Stacking of close-packed layers, with J₁, J₂, J₄, K and L

An infinite stack of close-packed layers has each layer in position A, B or C, unlike the one below. Let σᵢ = +1 if the step to layer i is A→B, B→C or C→A, and −1 otherwise. The energy is the sum over i of w = −J₁σᵢ₋₁σᵢ − J₂σᵢ₋₂σᵢ − J₄σᵢ₋₄σᵢ − Kσᵢ₋₃σᵢ₋₂σᵢ₋₁σᵢ − Lσᵢ₋₅σᵢ₋₄σᵢ₋₁σᵢ. Bound the least energy per layer, E₀, over all sequences, for (J₁, J₂, J₄, K, L) = (1, 1, −2, 1, −1), (2, −1, 1, 1, −2) and (−2, 3, −4, −7, −2).

Call a layer h if its two neighbours have the same position, and c otherwise. Then σ changes sign exactly at the h layers, so the letters fix every term. A sequence is a walk v → v′ on 16 states, the last four symbols, and w(x) is the cost of appending x. For any function u, u(v′) − u(v) telescopes, so E₀ ≥ min [w + u(v′) − u(v)] over all steps. Any cycle's mean cost is an upper bound, and the best u reaches the minimum mean cycle.

For (1, 1, −2, 1, −1), no step is cheaper than appending c to hhcc, so E₀ ≥ −1 − 1 − 2 − 1 − 1 = −6. Howard's policy iteration chooses one step p from each state, at first the cheapest. It keeps the best cycle, reroutes the states that miss it, and solves u(v) = w − (cycle mean) + u(v′) along p. The next round takes the steps of least w + u(v′). The table gives each round's p, after rerouting, and its u.

v | w(c) | w(h) | p₁ | u₁ | p₂ | u₂ | p₃ | u₃ | p₄ | u₄ | p₅ | u₅
cccc | 0 | 0 | c | 0 | h | −2/5 | h | 0 | h | 0 | h | 0
ccch | −2 | 2 | c | −10 | c | −6/5 | c | −7/5 | h | −3/2 | c | −2
cchc | −2 | 2 | c | −8 | h | 0 | h | −4/5 | c | −7/2 | c | −2
cchh | 4 | −4 | h | −12 | h | −18/5 | h | −28/5 | h | −5 | h | −2
chcc | −4 | 4 | c | −6 | h | 8/5 | c | −16/5 | c | −3 | c | −2
chch | 2 | −2 | h | −12 | h | −14/5 | h | −21/5 | h | −7/2 | h | 0
chhc | 2 | −2 | h | −12 | h | −2 | h | −5 | h | −9/2 | h | −2
chhh | 0 | 0 | c | −8 | h | −2/5 | h | −3 | h | −5/2 | h | 0
hccc | −2 | 2 | c | −2 | h | 8/5 | c | −3/5 | c | −1/2 | c | 0
hcch | −4 | 4 | c | −12 | c | −16/5 | c | −17/5 | c | −6 | c | −4
hchc | −4 | 4 | c | −10 | c | −8/5 | c | −29/5 | c | −11/2 | c | −4
hchh | 2 | −2 | h | −10 | h | −8/5 | h | −18/5 | h | −3 | h | 0
hhcc | −6 | 6 | c | −8 | c | −18/5 | c | −26/5 | c | −5 | c | −4
hhch | 0 | 0 | c | −10 | c | −4/5 | c | −22/5 | c | −4 | c | −2
hhhc | 0 | 0 | c | −8 | h | 0 | c | −19/5 | c | −7/2 | c | −2
hhhh | −2 | 2 | c | −10 | c | −6/5 | c | −22/5 | c | −4 | c | −2

Gaps are relative to the full range of the energy per layer, from the minimum to the maximum mean cycle, 6.
Round 1: repeating (c) = 3C gives E₀ ≤ 0. The worst step, cccc → ccch, gives E₀ ≥ −10, a gap of 167%.
Round 2: repeating (hhhhchcchc) = 10H gives E₀ ≤ −4/5. A worst step, chcc → hccc, gives E₀ ≥ −4 + 8/5 − 8/5 = −4, a gap of 53%.
Round 3: repeating (hchhhhcccc) = 20H gives E₀ ≤ −7/5. The worst step, cchc → chcc, gives E₀ ≥ −2 − 16/5 + 4/5 = −22/5, a gap of 50%.
Round 4: repeating (hhhhcccc) = 24R gives E₀ ≤ −3/2. The worst step, ccch → cchc, gives E₀ ≥ −2 − 7/2 + 3/2 = −4, a gap of 42%.
Round 5: repeating (hcccc) = 10H gives E₀ ≤ −2. Take u = u₅. Then no excess Δ = w + u(v′) − u(v) + 2 is negative:

v | u | Δ(c) | Δ(h)
cccc | 0 | 2 | 0
ccch | −2 | 0 | 4
cchc | −2 | 0 | 6
cchh | −2 | 6 | 0
chcc | −2 | 0 | 4
chch | 0 | 0 | 0
chhc | −2 | 2 | 0
chhh | 0 | 0 | 0
hccc | 0 | 0 | 2
hcch | −4 | 0 | 8
hchc | −4 | 0 | 10
hchh | 0 | 2 | 0
hhcc | −4 | 0 | 8
hhch | −2 | 0 | 4
hhhc | −2 | 0 | 2
hhhh | −2 | 0 | 4

Δ vanishes along ccch → cchc → chcc → hccc → cccc → ccch, which repeats (cccch), the polytype 10H with layers ABCABCBACB, so E₀ = (3J₄ − 3J₁ − J₂ − K − L)/5 = −2. No other cycle ties. A cheapest fault, …(cccch) ccch (cccch)…, pays 2 on hccc → ccch. Now vary J₂ alone. As E₀ is concave, certificates at the crossings and limits (not shown) prove the whole table.

a ground state | E₀ | range
(ch) = 4H | 2 + J₂ | J₂ ≤ −13/2
(cchch) = 15R | (3J₂ − 3)/5 | −13/2 ≤ J₂ ≤ −4
(cchchhch) = 8H | (J₂ − 2)/2 | −4 ≤ J₂ ≤ −4/3
(cccchchhch) = 30R | (J₂ − 7)/5 | −4/3 ≤ J₂ ≤ −1
(cccch) = 10H | (−9 − J₂)/5 | −1 ≤ J₂ ≤ 8/3
(cccchhhh) = 24R | (−2 − J₂)/2 | 8/3 ≤ J₂ ≤ 4
(c) = 3C | 1 − J₂ | J₂ ≥ 4

For (2, −1, 1, 1, −2), no step is cheaper than appending c to hhch, so E₀ ≥ −2 − 1 − 1 − 1 − 2 = −7.

v | w(c) | w(h) | p₁ | u₁ | p₂ | u₂
cccc | −1 | 1 | h | 26/5 | h | 26/5
ccch | −1 | 1 | c | 8/5 | c | 8/5
cchc | 3 | −3 | h | 0 | h | 0
cchh | −1 | 1 | c | −2/5 | c | −2/5
chcc | 1 | −1 | h | −4/5 | h | −4/5
chch | −3 | 3 | c | 2/5 | c | 2/5
chhc | 1 | −1 | h | −2 | h | −2
chhh | 1 | −1 | h | 16/5 | h | 16/5
hccc | −5 | 5 | c | 14/5 | c | 14/5
hcch | −5 | 5 | c | −12/5 | c | −12/5
hchc | −1 | 1 | c | 4/5 | c | 4/5
hchh | −5 | 5 | c | −22/5 | c | −22/5
hhcc | −3 | 3 | h | 16/5 | c | 12/5
hhch | −7 | 7 | c | −18/5 | c | −18/5
hhhc | −3 | 3 | h | 2 | h | 2
hhhh | −3 | 3 | c | 8/5 | c | 8/5

Gaps are relative to the full range, 33/5.
Round 1: repeating (hcchc) = 15R gives E₀ ≤ −13/5. The worst step, hhcc → hccc, gives E₀ ≥ −3 + 14/5 − 16/5 = −17/5, a gap of 12%.
Round 2: repeating (hcchc) = 15R gives E₀ ≤ −13/5. Take u = u₂. Then no excess Δ = w + u(v′) − u(v) + 13/5 is negative:

v | u | Δ(c) | Δ(h)
cccc | 26/5 | 8/5 | 0
ccch | 8/5 | 0 | 8/5
cchc | 0 | 24/5 | 0
cchh | −2/5 | 0 | 36/5
chcc | −4/5 | 36/5 | 0
chch | 2/5 | 0 | 4/5
chhc | −2 | 8 | 0
chhh | 16/5 | 12/5 | 0
hccc | 14/5 | 0 | 32/5
hcch | −12/5 | 0 | 48/5
hchc | 4/5 | 0 | 16/5
hchh | −22/5 | 0 | 76/5
hhcc | 12/5 | 0 | 4/5
hhch | −18/5 | 0 | 44/5
hhhc | 2 | 0 | 0
hhhh | 8/5 | 0 | 28/5

Δ vanishes along chch → hchc → chcc → hcch → cchc → chch, which repeats (cchch), the polytype 15R with layers ABCACBCABACABCB, so E₀ = (3J₂ + 3L − J₁ − J₄ − K)/5 = −13/5. No other cycle ties. A cheapest fault, …(cchch) hchcchch (cchch)…, pays 4/5 on chch → hchh. Now vary J₄ alone.

a ground state | E₀ | range
(ccch) = 8H | 1 + J₄ | J₄ ≤ −9/2
(cccch) = 10H | (3J₄ − 4)/5 | −9/2 ≤ J₄ ≤ −3
(cccchchhch) = 30R | (J₄ − 10)/5 | −3 ≤ J₄ ≤ −5/2
(cchchhch) = 8H | −5/2 | −5/2 ≤ J₄ ≤ 1/2
(cchch) = 15R | (−12 − J₄)/5 | 1/2 ≤ J₄ ≤ 3
(c) = 3C | −J₄ | J₄ ≥ 3

For (−2, 3, −4, −7, −2), no step is cheaper than appending h to chch, so E₀ ≥ −2 − 3 − 4 − 7 − 2 = −18.

v | w(c) | w(h) | p₁ | u₁ | p₂ | u₂
cccc | 12 | −12 | h | −20/3 | h | −20/3
ccch | 10 | −10 | h | 0 | h | 0
cchc | −10 | 10 | c | 2/3 | c | 2/3
cchh | 4 | −4 | h | 14/3 | h | 14/3
chcc | 4 | −4 | h | 16/3 | h | 16/3
chch | 18 | −18 | h | −4/3 | h | −4
chhc | −2 | 2 | c | 6 | c | 6
chhh | −4 | 4 | c | 10/3 | c | 10/3
hccc | 8 | −8 | h | −8/3 | h | −8/3
hcch | 6 | −6 | h | 4 | h | 4
hchc | −14 | 14 | c | −10/3 | c | −10/3
hchh | 0 | 0 | c | 34/3 | h | 26/3
hhcc | 0 | 0 | c | 8/3 | c | 8/3
hhch | 14 | −14 | h | 8/3 | h | 0
hhhc | −6 | 6 | c | 2 | c | 2
hhhh | −8 | 8 | c | −2/3 | c | −2/3

Gaps are relative to the full range, 64/3.
Round 1: repeating (hhccch) = 12H gives E₀ ≤ −16/3. The worst step, hchh → chhh, gives E₀ ≥ 10/3 − 34/3 = −8, a gap of 13%.
Round 2: repeating (hhccch) = 12H gives E₀ ≤ −16/3. Take u = u₂. Then no excess Δ = w + u(v′) − u(v) + 16/3 is negative:

v | u | Δ(c) | Δ(h)
cccc | −20/3 | 52/3 | 0
ccch | 0 | 16 | 0
cchc | 2/3 | 0 | 32/3
cchh | 14/3 | 32/3 | 0
chcc | 16/3 | 4/3 | 0
chch | −4 | 24 | 0
chhc | 6 | 0 | 4/3
chhh | 10/3 | 0 | 16/3
hccc | −8/3 | 28/3 | 0
hcch | 4 | 8 | 0
hchc | −10/3 | 0 | 56/3
hchh | 26/3 | 8/3 | 0
hhcc | 8/3 | 0 | 20/3
hhch | 0 | 16 | 0
hhhc | 2 | 0 | 28/3
hhhh | −2/3 | 0 | 40/3

Δ vanishes along chhh → hhhc → hhcc → hccc → ccch → cchh → chhh, which repeats (ccchhh), the polytype 12H with layers ABCABABACBAB, so E₀ = (J₄ + K + L − J₂)/3 = −16/3. No other cycle ties. A cheapest fault, …(ccchhh) hccchhh (ccchhh)…, pays 16/3 on chhh → hhhh. Now vary L alone.

a ground state | E₀ | range
(cccchhhh) = 24R | (2L − 3)/2 | L ≤ −23/4
(ccchhhh) = 7H | (5L − 22)/7 | −23/4 ≤ L ≤ −4
(ccchhh) = 12H | (L − 14)/3 | −4 ≤ L ≤ −1/4
(chhh) = 8H | −5 − L | L ≥ −1/4